Testing eight moments of four fermion modes

The c are fermion operators, and n = c†c. Does any state have these means?
  (a) ⟨n₁⟩ = 0.5, ⟨n₂⟩ = 0.4, ⟨n₄⟩ = 1, ⟨n₁n₄⟩ = 0.4, ⟨n₂n₃⟩ = 0.1, ⟨n₂c†₁c₄⟩ = −0.2, ⟨c†₁c†₂c₄c₃⟩ = 0.1, ⟨c†₁c†₃c₄c₂⟩ = 0
  (b) ⟨n₁⟩ = 0.5, ⟨n₂⟩ = 0.64, ⟨n₄⟩ = 0.64, ⟨n₁n₄⟩ = 0, ⟨n₂n₃⟩ = 0.26, ⟨n₂c†₁c₄⟩ = 0.46, ⟨c†₁c†₂c₄c₃⟩ = 0, ⟨c†₁c†₃c₄c₂⟩ = −0.08
  (c) ⟨n₁⟩ = 0.4, ⟨n₂⟩ = 0.95, ⟨n₄⟩ = 0.45, ⟨n₁n₄⟩ = 0.3, ⟨n₂n₃⟩ = 0.65, ⟨n₂c†₁c₄⟩ = −0.25, ⟨c†₁c†₂c₄c₃⟩ = 0.1, ⟨c†₁c†₃c₄c₂⟩ = −0.15
  (d) ⟨n₁⟩ = 0.7, ⟨n₂⟩ = 0.7, ⟨n₄⟩ = 0.2, ⟨n₁n₄⟩ = 0, ⟨n₂n₃⟩ = 0.2, ⟨n₂c†₁c₄⟩ = 0.2, ⟨c†₁c†₂c₄c₃⟩ = 0.3, ⟨c†₁c†₃c₄c₂⟩ = 0.1

(a) For A = x₁·c†₁c₄ + x₂·n₂ + x₃·c†₃c₂ + x₄·c†₄c₁ with real x, every state has ⟨A†A⟩ = xᵀMx ≥ 0 (the G condition). Here Mᵢⱼ is the real part of ⟨Oᵢ†Oⱼ⟩, for the operators O in A. The given means are real, so the adjoint of each operator has the same mean:
  M₁₁ = ⟨n₄⟩ − ⟨n₁n₄⟩; M₁₂ = ⟨n₂c†₁c₄⟩; M₁₃ = −⟨c†₁c†₂c₄c₃⟩; M₁₄ = 0
  M₂₂ = ⟨n₂⟩; M₂₃ = 0; M₂₄ = ⟨n₂c†₁c₄⟩
  M₃₃ = ⟨n₂⟩ − ⟨n₂n₃⟩; M₃₄ = −⟨c†₁c†₃c₄c₂⟩
  M₄₄ = ⟨n₁⟩ − ⟨n₁n₄⟩
With the given numbers, M = [[0.6, −0.2, −0.1, 0], [−0.2, 0.4, 0, −0.2], [−0.1, 0, 0.3, 0], [0, −0.2, 0, 0.1]]. No principal 2 × 2 minor is negative. Completing squares,
  10xᵀMx = (−2x₂ + x₄)² + (1/3)(−x₁ + 3x₃)² + (1/51)(17x₁ − 6x₂)² − (12/17)x₂².

The squared forms are independent, so a negative coefficient makes xᵀMx negative for some x, and no state has these means. For example, A = 2n₂ + c†₁c₄ + 3c†₄c₁ demands 9⟨n₁⟩ + 4⟨n₂⟩ + ⟨n₄⟩ − 10⟨n₁n₄⟩ + 16⟨n₂c†₁c₄⟩ ≥ 0, but 9·0.5 + 4·0.4 + 1 − 10·0.4 + 16·(−0.2) = −0.1.

(b) With the given numbers, M = [[0.64, 0.46, 0, 0], [0.46, 0.64, 0, 0.46], [0, 0, 0.38, 0.08], [0, 0.46, 0.08, 0.5]]. Completing squares,
  50xᵀMx = (1/19)(19x₃ + 4x₄)² + (1/32)(32x₁ + 23x₂)² + (1/8721)(437x₂ + 459x₄)² − (94427/14688)x₂².

No state has these means: A = −n₂ + c†₁c₄ + c†₄c₁ demands ⟨n₁⟩ + ⟨n₂⟩ + ⟨n₄⟩ − 2⟨n₁n₄⟩ − 4⟨n₂c†₁c₄⟩ ≥ 0, but 0.5 + 0.64 + 0.64 − 4·0.46 = −0.06.

(c) With the given numbers, M = [[0.15, −0.25, −0.1, 0], [−0.25, 0.95, 0, −0.25], [−0.1, 0, 0.3, 0.15], [0, −0.25, 0.15, 0.1]]. Completing squares,
  20xᵀMx = (1/2)(−5x₂ + 3x₃ + 2x₄)² + (1/3)(3x₁ − 5x₂ − 2x₃)² + (1/6)(25x₂ + x₃)² − 106x₂².

No state has these means: A = n₂ + c†₁c₄ − c†₃c₂ + 2c†₄c₁ demands 4⟨n₁⟩ + 2⟨n₂⟩ + ⟨n₄⟩ − 5⟨n₁n₄⟩ − ⟨n₂n₃⟩ + 6⟨n₂c†₁c₄⟩ + 2⟨c†₁c†₂c₄c₃⟩ + 4⟨c†₁c†₃c₄c₂⟩ ≥ 0, but 4·0.4 + 2·0.95 + 0.45 − 5·0.3 − 0.65 + 6·(−0.25) + 2·0.1 + 4·(−0.15) = −0.1.

(d) With the given numbers, M = [[0.2, 0.2, −0.3, 0], [0.2, 0.7, 0, 0.2], [−0.3, 0, 0.5, −0.1], [0, 0.2, −0.1, 0.7]]. Completing squares,
  10xᵀMx = (1/2)(2x₁ + 2x₂ − 3x₃)² + (1/2)(6x₂ + x₃ − 2x₄)² + (1/5)(8x₂ + 5x₄)² − (129/5)x₂².

No state has these means: A = −n₂ + 3c†₁c₄ + 2c†₃c₂ demands 5⟨n₂⟩ + 9⟨n₄⟩ − 9⟨n₁n₄⟩ − 4⟨n₂n₃⟩ − 6⟨n₂c†₁c₄⟩ − 12⟨c†₁c†₂c₄c₃⟩ ≥ 0, but 5·0.7 + 9·0.2 − 4·0.2 − 6·0.2 − 12·0.3 = −0.3.